Closed-form bounds for a 16-site piece of the square lattice in the Hubbard model

The sites, with one orbital each, lie on a square grid:

 1   2   3
 4   5   6   7   8
     9  10  11  12  13
            14  15  16

The 22 nearest-neighbour bonds are 1–2–3, 4–5–6–7–8, 9–10–11–12–13, 14–15–16, 1–4, 2–5, 3–6, 5–9, 6–10, 7–11, 8–12, 11–14, 12–15 and 13–16. The Hamiltonian is H = −t Σ hᵢⱼ + U Σ nᵢ↑nᵢ↓, where hᵢⱼ = Σσ (c†ᵢσ cⱼσ + h.c.) hops along a bond. Here t = 1 and U = 2.4, so energies are in units of t.

We bracket E₀, the lowest energy of this finite lattice model with 16 electrons, from the bond graph and its spectrum. Working figures are rounded, while bounds come from interval arithmetic.

Bounds are rounded outwards (lower ones down, upper ones up), and working figures to the nearest. Gaps and percentages come from the printed bounds.

The graph is bipartite, with the eight sites 1, 3, 5, 7, 10, 12, 14 and 16 on one sublattice and eight on the other, so by Lieb's theorem the ground state has spin 0. Its adjacency matrix A has no zero eigenvalues, and the eigenvalues are ±x, where y = x² solves y⁸ − 22y⁷ + 173y⁶ − 610y⁵ + 1036y⁴ − 854y³ + 309y² − 34y + 1 = 0. So x = 3.01678, 2.54574, 1.76035, 1.18733, 1, 0.86782, 0.33084 and 0.21698. Dropping the repulsion gives E₀ ≥ −2Σx ≥ −21.852.

At half filling the repulsion equals 1.2Σ(nᵢ − 1)². Give each site all of its repulsion and half of each hop. Its d neighbours act as one orbital with hopping √d/2, so that star's lowest energy is 0.6 − √(0.36 + d). With eight of degree 2, four of degree 3 and four of degree 4, E₀ ≥ −8×0.9363 − 4×1.2331 − 4×1.4881 = −18.3752.

Langer and Mattis's bound splits H − 9.6 by spin, into two copies of Tσ + 0.6Σsᵢ(nᵢσ − ½), where Tσ is one spin's hopping and sᵢ = 2nᵢ,−σ − 1 = ±1 is conserved. With s the diagonal matrix of those signs, each is at least −½tr√(A² + 0.36 − 0.6(As + sA)). Changing sign on one sublattice reverses only the last term, so by concavity it can be dropped:
E₀ ≥ 9.6 − tr√(A² + 0.36) ≈ 9.6 − 2(3.0759 + 2.6155 + 1.8598 + 1.3303 + 1.1662 + 1.0550 + 0.6852 + 0.6380) = −15.2518, and the certified bound is E₀ ≥ −15.252.

Counting closed walks avoids the eigenvalues. From tr A² = 44, Jensen's inequality gives E₀ ≥ 9.6 − 16√(11/4 + 0.36) ≥ −18.617. The graph has 22 bonds, 44 two-bond paths, 86 three-bond paths, 20 three-armed stars, seven 4-cycles, 32 tailed 4-cycles and six 6-cycles, so tr A⁴ = 2×22 + 4×44 + 8×7 = 276 and tr A⁶ = 2×22 + 12×44 + 6×86 + 12×20 + 48×7 + 12×32 + 12×6 = 2120. The Gauss rule with these moments of y = x² has nodes at the roots of 155y² − 1361y + 1069, 0.872 and 7.909, with weights 11.730 and 4.270. It can only overestimate √(y + 0.36), whose fourth derivative is negative, so E₀ ≥ −15.699, which recovers 87% of the 3.365 that Jensen lost.

For upper bounds, let the two spins fill the negative levels of −A with opposite staggered potentials ±Δ. At Δ = 0.6, with ω = √(x² + Δ²), each eigenvalue ±x contributes −x²/ω to the hopping energy and Δ/ω to the total staggered moment.

x | eigenvalues | ω | x²/ω | Δ/ω
3.01678 | 2 | 3.0759 | 2.9588 | 0.1951
2.54574 | 2 | 2.6155 | 2.4778 | 0.2294
1.76035 | 2 | 1.8598 | 1.6662 | 0.3226
1.18733 | 2 | 1.3303 | 1.0597 | 0.4510
1.00000 | 2 | 1.1662 | 0.8575 | 0.5145
0.86782 | 2 | 1.0550 | 0.7138 | 0.5687
0.33084 | 2 | 0.6852 | 0.1597 | 0.8757
0.21698 | 2 | 0.6380 | 0.0738 | 0.9404

The hopping energy is −19.9346, and the moment per site is m = 0.51218. Each site's double occupancy is (1 − mᵢ²)/4, and uneven moments only lower the total, so this spin-density wave's repulsion is at most 9.6(1 − m²) ≈ 7.0816, and E₀ ≤ −12.853. A self-consistent unrestricted determinant reaches −12.872, with |n↑ − n↓| = 0.60 (4, 13), 0.59 (1, 16), 0.56 (8, 9), 0.53 (3, 14), 0.51 (2, 15), 0.50 (7, 10), 0.49 (5, 12) and 0.43 (6, 11) on the sites in brackets.

The free determinant Φ can also be mixed with Σ(nᵢ↑ − ½)(nᵢ↓ − ½)Φ. Φ's bond orders pᵢⱼ = (sign A)ᵢⱼ are 0.474 (1–2), 0.697 (1–4), 0.726 (2–3), 0.243 (2–5), 0.475 (3–6), 0.460 (4–5), 0.314 (5–6), 0.639 (5–9), 0.609 (6–7), 0.298 (6–10) and 0.528 (7–8) up to symmetry. Before rounding, they have Σp⁴ = 2.3150 over all pairs and Σp³ = 3.4758 over bonds. By Wick's theorem the new state has norm² v = (16 + 2×2.3150)/16 = 1.2894, and lies (21.8517 + 2×3.4758)/(4v) = 5.5846 above Φ. This two-state mixture has about −12.2517 + 2.7923 − √(2.7923² + 5.76v), and gives E₀ ≤ −13.361.

With the two-state mixture, −15.252 ≤ E₀ ≤ −13.361, a gap of 14% of that state's binding energy from separate sites. Redoing the closed-form constructions at other U, with Δ retuned (to 0, the free determinant, for U ≤ 1), gives:

U | E₀ ≥ | ≤ spin-density wave | ≤ two-state mixture | gap to the best of these
0.5 | −20.031 | −19.851 | −19.908 | 0.62%
1 | −18.513 | −17.851 | −18.073 | 2.4%
2 | −16.070 | −14.090 | −14.658 | 9.6%
4 | −12.611 | −9.274 | −8.391 | 36%
8 | −8.605 | −5.225 | 3.438 | 65%
16 | −5.060 | −2.713 | 26.560 | 87%